Electron capture from hydrogen (n = 4) into C⁵⁺ (n = 18)

An electron in ℝ³ has H = −½Δ − 6/r_A − 1/r_B in atomic units, with A and B fixed R apart. In ξ = (r_A+r_B)/R and η = (r_B−r_A)/R, the level 20xσ of CH⁶⁺ has axial angular momentum m = 0, one node in ξ and 18 nodes in η, and 21yσ has one more in η (the names are those of the united atom). How close do their energies E come for 150 ≤ R ≤ 230?

Bounds are rounded outwards (lower ones down, upper ones up). Percentages and the tables' bounds on the gap come from the printed numbers.

A's n = 18 parabolic state with n₁ = 1, n₂ = 16 has E ≈ −1/18 − 1/R − 135/(2R²) − 9243/(2R³), and B's n = 4 state with n₂ = 2 has E ≈ −1/32 − 6/R − 36/R² + 432/R³. To order 1/R these uncertified curves meet at 5/(7/288) = 206, and with all their terms at 193. Their combinations have 16 + 2 = 18 or 19 nodes in η.

With E = −2p²/R², 2r_Ar_B(H−E) is the sum of X = −∂(ξ²−1)∂ + p²(ξ²−1) − 7Rξ on ξ > 1 and Y = −∂(1−η²)∂ + p²(1−η²) − 5Rη on |η| < 1. Both levels use X's second eigenvalue α, with Y's 19th or 20th β. Those never coincide, so 20xσ and 21yσ can't cross. As α + β grows with p and vanishes at a level, the level is above a trial energy exactly when α + β > 0 there. On Laguerre and Legendre series, X and Y are diagonal plus a sum of squares. Dropping the squares beyond a cut gives exact floors under α and β, and zeroing the coefficients beyond it gives ceilings.
At R = 190.74 and p = 34.0607, 20xσ has α ≤ −1193.062 and β ≤ 1193.059, so α + β ≤ −0.003, and 21yσ has α ≥ −1193.0621 and β ≥ 1193.0641, so α + β ≥ 0.002. In Y, 1160(1−η²) − 953.7η crests at η = −0.41 with the value 1356.0, 162.9 above 20xσ's β ≈ 1193.1, so the electron has to tunnel from B to A.

At 190.74, cuts at N Laguerre and L Legendre terms give:
N | L | 20xσ | 21yσ | apart by at least | time
5 | 50 | [−0.06392, −0.06377] | [−0.06380, −0.06373] | overlap | 50 ms
5 | 54 | [−0.063797, −0.063775] | [−0.063785, −0.063774] | overlap | 60 ms
6 | 54 | [−0.0637771, −0.0637756] | [−0.0637758, −0.0637749] | overlap | 60 ms
6 | 58 | [−0.06377600, −0.06377578] | [−0.06377543, −0.06377522] | 0.00000035 | 60 ms
7 | 58 | [−0.063775794, −0.063775788] | [−0.063775240, −0.063775234] | 0.000000548 | 60 ms
8 | 62 | [−0.063775789, −0.063775788] | [−0.063775235, −0.063775234] | 0.000000553 | 60 ms

From 150 to 230 the two trade places. The last column has each one's probability (uncertified) of being on B's side of the crest in Y's potential.
R | 20xσ | 21yσ | gap ≤ | on B
150 | [−0.0732, −0.0731] | [−0.0685, −0.0684] | 0.0048 | 0.99, 0.07
190.73 | [−0.0637774, −0.0637773] | [−0.0637762, −0.0637761] | 1.3×10⁻⁶ | 0.94, 0.06
190.735 | [−0.06377652, −0.06377651] | [−0.06377575, −0.06377574] | 7.8×10⁻⁷ | 0.85, 0.15
190.74 | [−0.0637757887, −0.0637757886] | [−0.0637752348, −0.0637752347] | 5.54×10⁻⁷ | 0.50, 0.50
190.745 | [−0.06377529, −0.06377528] | [−0.06377451, −0.06377450] | 7.9×10⁻⁷ | 0.15, 0.85
190.75 | [−0.0637749, −0.0637748] | [−0.0637737, −0.0637736] | 1.3×10⁻⁶ | 0.06, 0.94
230 | [−0.0618, −0.0617] | [−0.0581, −0.0580] | 0.0038 | <0.01, >0.99

A table says nothing between its rows, but the product RE falls as R grows, by the virial theorem. So on a stretch [x, y] the gap is at least (y × 21yσ's floor at y − x × 20xσ's ceiling at x)/y. For instance,
on [218, 230], (218×0.0622 − 230×0.0581)/230 ≥ 0.000854;
on [209.1, 218], (209.1×0.0626 − 218×0.0596)/218 ≥ 0.000444;
on [203.2, 209.1], (203.2×0.0629 − 209.1×0.0609)/209.1 ≥ 0.000225;
on [190.74062, 190.7416], (190.74062×0.06377571 − 190.7416×0.06377503)/190.7416 ≥ 3.52×10⁻⁷;
on [190.73968, 190.74062], (190.73968×0.06377582 − 190.74062×0.06377516)/190.74062 ≥ 3.45×10⁻⁷;
on [190.7387, 190.73968], (190.7387×0.06377595 − 190.73968×0.06377528)/190.73968 ≥ 3.42×10⁻⁷;
on [159, 169.8], (159×0.0706 − 169.8×0.0656)/169.8 ≥ 0.000509;
on [150, 159], (150×0.0731 − 159×0.067)/159 ≥ 0.00196.
55 stretches prove a gap of at least 3.00×10⁻⁷, 76 stretches (5.2 s) prove 5.00×10⁻⁷, and 129 stretches (8.8 s) prove 5.45×10⁻⁷. So the least gap is in [5.45×10⁻⁷, 5.54×10⁻⁷], which fixes it to 1.7%; its top end is 0.0018% of hydrogen's n = 4 binding energy.

The slopes of the two series differ by 5/R² − 63/R³ − 15161/R⁴ = 0.000117 at R = 191. With that, Landau–Zener theory (no bound) gives even odds of capture in one passage at the radial speed π(5.54×10⁻⁷)²/(2 ln 2 × 0.000117) = 5.9×10⁻⁹.